A quantum dot of 17 unit cubes in four layers

Layer 1:
· · · · ·
· · · · ·
· A · · ·
· B · · ·

Layer 2:
· · · · ·
· · · · ·
C D · · ·
E F · · ·

Layer 3:
· G · · ·
· H · · ·
I J K L M
· · · · ·

Layer 4:
· · · · ·
· · · · ·
· N O · P
· · Q · ·

Layers are stacked along z, with x to the right and y up the page. Bound the lowest eigenvalue λ of the continuum −∇² in the union of A to Q, with ψ = 0 on its surface. How much does λ rise when one cube is removed?

Bounds, including those on each rise, are rounded outwards (lower ones down, upper ones up). Gaps and rises come from the printed bounds.

Enlarging the dot lowers λ, so the enclosing 5×4×4 box gives λ ≥ π²(1/25 + 1/16 + 1/16) ≥ 1.628. The ball of the same volume 17, with a radius just under 1.5951, lies lower too (Faber–Krahn), so λ ≥ π²/1.5951² ≥ 3.879. Along a wall-to-wall chord of length ℓ, the kinetic energy is at least π²/ℓ² per unit probability. Summed over the axis-parallel chords through a point, 1/ℓ² is 1/25 + 1/16 + 1/9 = 769/3600 in J; 1/16 + 1/4 + 1/4 = 9/16 in D; 1/4 + 1/4 + 1/4 = 3/4 in C, F and O; 1/25 + 1/4 + 1 = 129/100 in I, K and M; 1/16 + 1/4 + 1 = 21/16 in A and N; 1/4 + 1/4 + 1 = 3/2 in B and E; and no less in G, H, L, P and Q. So λ ≥ 769π²/3600 ≥ 2.108.

A plane section, which costs at least its own lowest level (certified separately), can replace two of the chords. Each cube then pays for its section and for the chord normal to it.

normal | sections and their lower bounds | a cheapest cube | λ ≥
x | ABDFGHJN 4.65; CEI, KOQ 9.58; MP 12.33; L 19.73 | J: 4.65 + π²/25 | 5.04
y | ACDIJKLMNOP 3.54; BEF 9.58; G, H, Q 19.73 | J: 3.54 + π²/9 | 4.63
z | CDEF 4.93; GHIJKLM 7.93; NOQ 9.58; AB 12.33; P 19.73 | D: 4.93 + π²/16 | 5.54

The inscribed 1×2×2 box ABDF gives λ ≤ 3π²/2 ≤ 14.81. A better trial state mixes the normalized ground states of four boxes, each extended by zero: u₁ on ABDF (1×2×2, level 14.81), u₂ on CDEF (2×2×1, level 14.81), u₃ on CDIJ (2×1×2, level 14.81) and u₄ on JKNO (2×1×2, level 14.81). Where they overlap, (∫uᵢuⱼ, ∫∇uᵢ·∇uⱼ) is (0.360, 2.67) for u₁u₂ and u₂u₃; (0.114, 0.283) for u₁u₃; (0.101, 0.500) for u₃u₄. These are rounded to the safe side, and ψ = 9u₁ + 10u₂ + 9u₃ + 2u₄ has ∫ψ² ≥ 417.704 and ∫|∇ψ|² ≤ 4964.506, so λ ≤ 11.89.

Hersch's method gives each shared face its own number p, and adds p∫ψ² over that face to the energy on one side and −p∫ψ² on the other, which changes nothing in total. Each cube then separates into intervals with these Robin coefficients at their ends (∞ at walls), and λ is at least the lowest cube's level. The table gives each interval's two coefficients and its ground state, with rounded constants and coordinates measured within the cube, and adds up the exact levels, each rounded down.

cube | x ends: ground state | y | z | level ≥
A | (∞, ∞): sin(πx) | (−0.1, ∞): sin(1.50(1−y)) | (∞, −1.8): sinh(1.68z) | 9.86 + 2.26 − 2.82 = 9.30
B | (∞, ∞): sin(πx) | (∞, 0.1): sin(1.63y) | (∞, −1.9): sinh(1.80z) | 9.86 + 2.66 − 3.24 = 9.28
C | (∞, −0.8): sin(0.759x) | (1.2, ∞): sin(2.09(1−y)) | (∞, 1.2): sin(2.09z) | 0.57 + 4.37 + 4.37 = 9.31
D | (0.8, ∞): sin(1.96(1−x)) | (1, ∞): sin(2.03(1−y)) | (1.8, 0.2): sin(1.17z + 0.57) | 3.83 + 4.11 + 1.35 = 9.29
E | (∞, −1): x | (∞, −1.2): sinh(0.790y) | (∞, ∞): sin(πz) | −0.63 + 9.86 = 9.23
F | (1, ∞): sin(2.03(1−x)) | (∞, −1): y | (1.9, ∞): sin(2.27(1−z)) | 4.11 + 5.14 = 9.25
G | (∞, ∞): sin(πx) | (−3.2, ∞): sinh(3.19(1−y)) | (∞, ∞): sin(πz) | 9.86 − 10.18 + 9.86 = 9.54
H | (∞, ∞): sin(πx) | (−3.2, 3.2): exp(−3.2y) | (∞, ∞): sin(πz) | 9.86 − 10.24 + 9.86 = 9.48
I | (∞, −1): x | (∞, ∞): sin(πy) | (−1.2, ∞): sinh(0.790(1−z)) | 9.86 − 0.63 = 9.23
J | (1, 2): cos(1.51x − 0.59) | (∞, 3.2): sin(2.48y) | (−0.2, 1.9): sin(0.908(1−z) + 0.45) | 2.27 + 6.15 + 0.82 = 9.24
K | (−2, 3.2): sinh(1.98(1−x) + 0.72) | (∞, ∞): sin(πy) | (∞, 0.6): sin(1.88z) | −3.93 + 9.86 + 3.53 = 9.46
L | (−3.2, 2.6): cosh(3.20(1−x) + 1.1) | (∞, ∞): sin(πy) | (∞, ∞): sin(πz) | −10.25 + 9.86 + 9.86 = 9.47
M | (−2.6, ∞): sinh(2.57(1−x)) | (∞, ∞): sin(πy) | (∞, 3.2): sin(2.48z) | −6.61 + 9.86 + 6.15 = 9.40
N | (∞, 0.2): sin(1.69x) | (∞, ∞): sin(πy) | (−1.9, ∞): sinh(1.80(1−z)) | 2.85 + 9.86 − 3.24 = 9.47
O | (−0.2, ∞): sin(1.43(1−x)) | (3.2, ∞): sin(2.48(1−y)) | (−0.6, ∞): sin(1.05(1−z)) | 2.05 + 6.15 + 1.10 = 9.30
P | (∞, ∞): sin(πx) | (∞, ∞): sin(πy) | (−3.2, ∞): sinh(3.19(1−z)) | 9.86 + 9.86 − 10.18 = 9.54
Q | (∞, ∞): sin(πx) | (∞, −3.2): sinh(3.19y) | (∞, ∞): sin(πz) | 9.86 − 10.18 + 9.86 = 9.54

Hence λ ≥ 9.23, set by E and I, which beats the planes' 5.54. Subdividing tightens this. Each row below uses the optimal p on its grid for the lower bound, and Rayleigh–Ritz with piecewise triquadratic functions for the upper one. Graded parts grow as 1:3:5 from both ends.

parts per side | numbers p | functions | lower | upper | gap/upper | time
1 | 20 | 41 | 9.30 | 10.94 | 15% | 10 ms
2 equal | 284 | 651 | 9.78 | 10.74 | 8.9% | 60 ms
4 equal | 2768 | 6839 | 10.19 | 10.65 | 4.3% | 0.6 s
4 graded | 2768 | 6839 | 10.30 | 10.62 | 3.0% | 0.6 s
6 graded | 9900 | 25091 | 10.44 | 10.61 | 1.6% | 4.1 s

Removing a cube can only raise λ. The same method encloses the new level, here for seven of the cubes, favouring the well-occupied ones, beside the (uncertified) probability that each held before. Rises are measured from [10.44, 10.61].

removed | probability | lower | upper | rise
B | 2.9% | 10.80 | 11.15 | 1.7% to 6.9%
C | 17% | 12.16 | 12.53 | 14% to 21%
D | 32% | 12.79 | 13.09 | 20% to 26%
F | 14% | 11.66 | 12.01 | 9.8% to 16%
I | 5.4% | 11.37 | 11.65 | 7.1% to 12%
J, which cuts off GH and ABCDEFI | 15% | 11.67 | 11.92 | 9.9% to 15%
N | 0.9% | 10.45 | 10.75 | at most 3.0%